The best shape of cluster for the periodic Anderson model on the square lattice at n = 2

Spin-½ electrons move on an infinite two-dimensional lattice. Each site i also has a second orbital, labelled i′. The bond vectors, in the lattice basis, are (1,0), (0,1). Each site has four bonds.

  H = −Σ_bonds t T_ij + Σ_sites [U₂ d_i′ + ε′ n_i′ − v T_ii′],

with T_ij = Σ_σ (c†_iσ c_jσ + h.c.), n_i = n_i↑ + n_i↓ and d_i = n_i↑ n_i↓. Here t = 1, U₂ = 8, ε′ = −2 and v = 1.5. There are n = 2 electrons per site, and e is the ground-state energy per site.

Which of these clusters of four sites gives the highest lower bound on e? Sites are named by position, so 10 is the site at (1,0).
  (a) 01 02 10 11
  (b) 00 01 02 11
  (c) 00 01 10 11

Bounds are rounded outwards (lower ones down, upper ones up). Gaps come from the printed numbers.

Averaging a ground state over the lattice's symmetries keeps its energy and gives equivalent terms equal means. So if a cluster operator h has the same total coefficient, for each type of term, as one cell of H − μ Σ (n_i + n_i′), then e − 2μ = ⟨h⟩, which is at least the lowest level λ of h over all sectors of particle number and Sᶻ. Each bound has its own best μ, and a cluster's means refer to a mixture of the lowest states of h with the right density. A cell has two bonds, so with the sites numbered as listed, equal weights are:
cluster | bonds | shape | weight of a bond | of a site
(a) | 12 14 34 | path | 2/3 | 1/4
(b) | 12 23 24 | star | 2/3 | 1/4
(c) | 12 13 24 34 | 4-ring | 1/2 | 1/4

Upper bounds come from trial states. Uncorrelated sites, filled at random so as to minimize just the on-site terms, have energy about −3.7720. A Hartree–Fock state in a doubled cell (local spins up to 0.41 per orbital, hardly any net spin) gives e ≤ −4.2650. Separate strips holding 4/5 of the bonds, in matrix-product states of bond dimension 120, give e ≤ −4.3050. A gap is the distance from a lower bound to −4.3050, relative to the energy −3.7720 + 4.3050 = 0.5330 gained over the uncorrelated sites.

Each bound is at its best μ. N lists the particle numbers in one optimal mixture, with uncertified probabilities.
cluster | equal weights | optimized weights | gap | N | seconds
(a) | −5.4625 | −5.2897 | 185% | 8 | 10
(b) | −5.2725 | −4.9129 | 114% | 7 (0.008), 8 (0.968), 9 (0.009), 10 (0.006), others (0.009) | 39
(c) | −4.9626 | −4.9626 | 123% | 8 | 2

Cluster (b) is best after optimization, while with equal weights (c) is best. More bonds do not settle it: (c) has 4, against 3 in (b). Reweighting helps (b) most, by 0.3596.

The weights of (a), at μ = 0.42, round to
  h = −1.41(T_11′ + T_44′)/2 − 0.09(T_22′ + T_33′)/2 − 0.99(T_12 + T_34)/2 − 1.01 T_14 + 7.78(d_1′ + d_4′)/2 + 0.22(d_2′ + d_3′)/2 − 2.38(n_1′ + n_4′)/2 − 0.04(n_2′ + n_3′)/2 − 0.32(n_1 + n_4)/2 − 0.1(n_2 + n_3)/2.
With 0, 1, 2, … electrons the lowest levels are about 0.00, −1.95, −3.80, −4.99, −5.68, −5.89, −6.081, −6.110, −6.130, −6.06, −5.98, −5.84, −5.67, −4.85, −3.47, −0.63, 2.32. The proved minimum gives e ≥ −6.1297 + 0.42 × 2 = −5.2897.

For (b), at μ = 0.25, h is the sum over rows of the coefficient times the average of the operators.
operators | equal share | mean at equal shares (uncertified) | optimized coefficient, rounded
T_ii′, total −1.5:
  T_11′, T_33′, T_44′ | 3/4 | 1.25 | 0
  T_22′ | 1/4 | 0.52 | −1.5
d_i′, total 8:
  d_1′, d_3′, d_4′ | 3/4 | 0.04 | 0
  d_2′ | 1/4 | 0.02 | 8
n_i′, total −2.25:
  n_1′, n_3′, n_4′ | 3/4 | 0.87 | 0
  n_2′ | 1/4 | 0.97 | −2.25
n_i, total −0.25:
  n_1, n_3, n_4 | 3/4 | 1.13 | 0
  n_2 | 1/4 | 1.02 | −0.25
The terms that leave no choice add −2(T_12 + T_23 + T_24)/3.
The levels are about 0.00, −3.16, −5.10, −5.413, −5.413, −5.413, −5.413, −5.413, −5.413, −5.413, −5.413, −5.413, −5.413, −5.413, −4.90, −3.12, 3.00. The proved minimum gives e ≥ −5.4129 + 0.25 × 2 = −4.9129. Equal weights let ⟨T_11′⟩ exceed ⟨T_22′⟩ by 0.73, and the optimum brings both to about 0.91.

The gap 0.6079 of (b) splits among the terms of H by the difference of their uncertified means:
term | coefficient per site | mean in the bound | in the best trial state | part of the gap
T_ii′ | −1.5 | 0.90690 | 1.35056 | −0.665
T_ij | −2 | 0.98011 | 0.45353 | 1.053
d_i′ | 8 | 0.03008 | 0.04512 | 0.120
n_i′ | −2 | 0.91644 | 0.86656 | 0.100

Two shapes can share H, each adding its own λ. Pairing (b) with (c) gives −4.9128. No other pair was tried.

Result: −4.9128 ≤ e ≤ −4.3050, a gap of 114%. The lower bound comes from pairing (b) with (c), by a separate certificate that is not shown. The best mean-field energy found, −4.2650, is too high by 0.0400 to 0.6478.

With U₂ tripled, the optimized bounds become (a) −5.1638, (b) −4.7584 and (c) −4.7668, so the lead is unchanged.